A moment hierarchy for spins 1 on a ring of 16 with third-neighbour bonds

All 16 sites have spin s = 1. H = Σ J Sᵢ·Sⱼ over 32 bonds:
J = 1 on the path 1–2–…–16, 1–4, 1–14, 1–16, 2–5, 2–15, 3–6, 3–16, 4–7, 5–8, 6–9, 7–10, 8–11, 9–12, 10–13, 11–14, 12–15, 13–16
It has 4.3×10⁷ states and 32 site symmetries. Enclose its ground-state energy E₀.

Bounds are rounded outwards (lower ones down, upper ones up). Gaps and percentages come from the printed bounds.

Luttinger–Tisza. The matrix J has det(x − J) = x⁶(x + 4)(x − 4)(x⁴ − 8x² + 8)². Its lowest eigenvalue is −4, so J + μ ⪰ 0 for μ = 4. Then H + ½Σ μSᵢ² is a sum of squares, and E₀ ≥ −½Σ μ s(s+1) = −½(16×4×2) ≥ −64.000. With s² instead, unentangled states have ⟨H⟩ ≥ −32.000.

Or split H into solvable pieces and their symmetry images, and add up the minima. S(A) sums the spins on the sites A:
  0.5 S₁·S(2,4,14,16) ≥ −0.5×1×(4 + 1) = −2.5 [16 images]
Pairs in several pieces get their full J: 2×0.5 = 1 on 1–2, 1–4 (and pairs equivalent by symmetry). So E₀ ≥ −16×2.5 = −40. Luttinger–Tisza's optimum would make 0.5 S₁·S(2,4,14,16) ≈ −4.0, below its minimum.

Singlets on 1–16, 2–15, 3–6, 4–7, 5–8, 9–12, 10–13, 11–14 give E₀ ≤ −8×2 = −16.

Matrix-product states of spin 0 keeping 10, 30, 100 and 300 multiplets (6 s) certify E₀ ≤ −38.078, −38.390, −38.412 and −38.413. From below, minimize ⟨H⟩ over moments that obey ⟨O†O⟩ ≥ 0 for O in a growing span of operators, and two commutator conditions that any ground state meets. Quadratics are Sᵢ·Sⱼ, Sᵢ×Sⱼ and the symmetric traceless tensors SᵢᵃSⱼᵇ (also with i = j). Gaps are relative to the best trial energy, −38.413:
  the identity and the 16 spins, which is Luttinger–Tisza with the best μ (8 moments, <0.1 s): E₀ ≥ −64.000, gap 67%
  + quadratics on the 32 bonds (91 moments, 0.1 s): E₀ ≥ −39.169, gap 2.0%
  + quadratics on 80 pairs within distance 2 (258 moments, 0.3 s): E₀ ≥ −38.694, gap 0.73%
  + quadratics on all 120 pairs (284 moments, 0.5 s): E₀ ≥ −38.594, gap 0.47%
  + ⟨[H, Sᵢ·Sⱼ×Sₖ]⟩ = 0 (284 moments, 0.3 s): E₀ ≥ −38.593, gap 0.47%
  + ⟨[O†, [H, O]]⟩ ≥ 0 (284 moments, 2 s): E₀ ≥ −38.539, gap 0.33%
  + Sᵢ(Sⱼ·Sₖ) and Sᵢ·Sⱼ×Sₖ on connected sites (2114 moments, 16 s): E₀ ≥ −38.438, gap 0.065%
So −2.4024 ≤ E₀/16 ≤ −2.4008. Entanglement gains at least −32 + 38.413 = 6.413, and the enclosure's width, 0.025, is 0.39% of that.

The quadratics gain 25.406 in reaching −38.594. That bound falls to −40.343 (7% of the gain lost) without Sᵢ·Sⱼ, falls to −47.154 (34% of the gain lost) without Sᵢ×Sⱼ and barely changes without the tensors.

Uncertified mean ⟨Sᵢ·Sⱼ⟩ in the last relaxation (trial state in brackets):
  distance 1: −1.218 (−1.217) on 16 pairs like 1–2, −1.184 (−1.184) on 16 pairs like 1–4
  distance 2: 0.961 (0.962) on 16 pairs like 1–3, 0.912 (0.913) on 16 pairs like 1–5, 0.864 (0.866) on 16 pairs like 1–7
  distance 3: −0.886 (−0.889) on 16 pairs like 1–6, −0.863 (−0.866) on 16 pairs like 1–8
  distance 4: 0.827 (0.830) on 8 pairs like 1–9
The pieces' gap of 4.1% arises as the trial state's unrounded correlations give 0.5 S₁·S(2,4,14,16) ≈ −2.40 against −2.5.

With ⟨H⟩ at most the trial energy, quadratics and commutators certify that in any ground state ⟨Sᵢ·Sⱼ⟩, averaged over the 16 pairs like 1–4, is in [−1.207, −1.16], below the unentangled limit −1. Likewise S(S+1) ≤ 0.6, so the total spin is 0. As no loop is frustrated, Lieb–Mattis agrees.